Two unequal rooms joined by one door

The hard box 0 < x < 12, 0 < y < 7 has a thin hard wall at x = 7, open for 0 < y < 3. Bound the lowest levels of the continuum −∇².

Bounds, including those on the lowest level's shift, are rounded outwards (lower ones down, upper ones up). Gaps, percentages and the shift come from the printed numbers.

Without the wall, the first levels are 193π²/7056 = 0.2700 and 85π²/1764 = 0.4756. With the door shut, the first is 2π²/49 = 0.40284. At energy E, the mode sin qy with q = mπ/7 has κ = √(q² − E), and with unit value at the wall and zero at both ends, its slope drops there by D = κ(coth 7κ + coth 5κ).

Weinstein's method lowers the levels by relaxing ψ = 0 on the wall to the single condition ∫gψ dy = 0. Take g = 6 on (3, 3.25) and 1 on (3.25, 7), so that G = ∫g sin qy dy = [6 cos(3q) − 5 cos(13q/4) − cos(7q)]/q. At E = 0.384:

m | κ | D | G | G²/D ≤
1 | 0.427293i | −3.0882 | 3.9557 | −5.066
2 | 0.6494 | 1.301 | −1.7059 | 2.237
3 | 1.1953 | 2.391 | −0.809 | 0.274
4 | 1.685 | 3.370 | −0.983 | 0.287
5 | 2.1567 | 4.313 | 1.669 | 0.646
6 | 2.6205 | 5.241 | 0.585 | 0.066
7 | 3.080 | 6.160 | −0.466 | 0.036
8 | 3.5365 | 7.073 | −1.519 | 0.327
9 | 3.9914 | 7.983 | 0.538 | 0.037
10 | 4.445 | 8.890 | 1.094 | 0.135

The later terms add at most 0.873, for a total of at most −0.148. A negative total means that the constraint removes the one level below E, so λ₁ ≥ 0.384. From above, let ψ solve −∇²ψ = Eψ in each room. Across the door it is piecewise linear, with 0 at the ends and 1 at 1.5 and 1 at 2.5. Its transform is F = [2/3 sin(3q/2) + 2 sin(5q/2) − 2 sin(3q)]/q². At E = 0.391:

m | κ | D | F | F²D ≤
1 | 0.435407i | −4.933 | 1.3293 | −8.716
2 | 0.6440 | 1.290 | 1.6704 | 3.600
3 | 1.1924 | 2.385 | 0.9484 | 2.146
4 | 1.683 | 3.366 | −0.030 | 0.004
5 | 2.155 | 4.310 | −0.4494 | 0.871
6 | 2.619 | 5.238 | −0.2211 | 0.257
7 | 3.0787 | 6.157 | 0.135 | 0.113
8 | 3.5355 | 7.071 | 0.178 | 0.225
9 | 3.9905 | 7.981 | −0.032 | 0.009
10 | 4.444 | 8.888 | −0.160 | 0.228

The later terms add at most 0.635, for a total of at most −0.628. This has the sign of ∫|∇ψ|² − Eψ², so λ₁ ≤ 0.391. With several functions of each kind the sums become matrices, whose negative eigenvalues count the levels. The first row below starts afresh, with a constant g on each piece of wall and a single hat function in each door, and later rows subdivide these, most finely near the wall's tips.

functions g, ψ | λ₁ | λ₂ | λ₃ | λ₄ | λ₁'s gap/shift | time
1, 1 | 0.374 to 0.394 | 0.531 to 0.571 | 0.841 to 0.930 | 1.003 to 1.008 | 142% | 0.1 s
4, 3 | 0.3877 to 0.3895 | 0.5574 to 0.5611 | 0.9013 to 0.9101 | 1.004 to 1.007 | 13% | 0.1 s
8, 7 | 0.38850 to 0.38889 | 0.5589 to 0.5598 | 0.9044 to 0.9063 | 1.006 to 1.007 | 2.8% | 0.1 s
15, 15 | 0.388677 to 0.388712 | 0.5592 to 0.5594 | 0.9051 to 0.9054 | 1.006 to 1.007 | 0.25% | 0.2 s

The shift of λ₁ from the shut room is 0.01412 to 0.01417, and the table divides by the first. That is 11% of what removing the wall would give, with 43% of it open.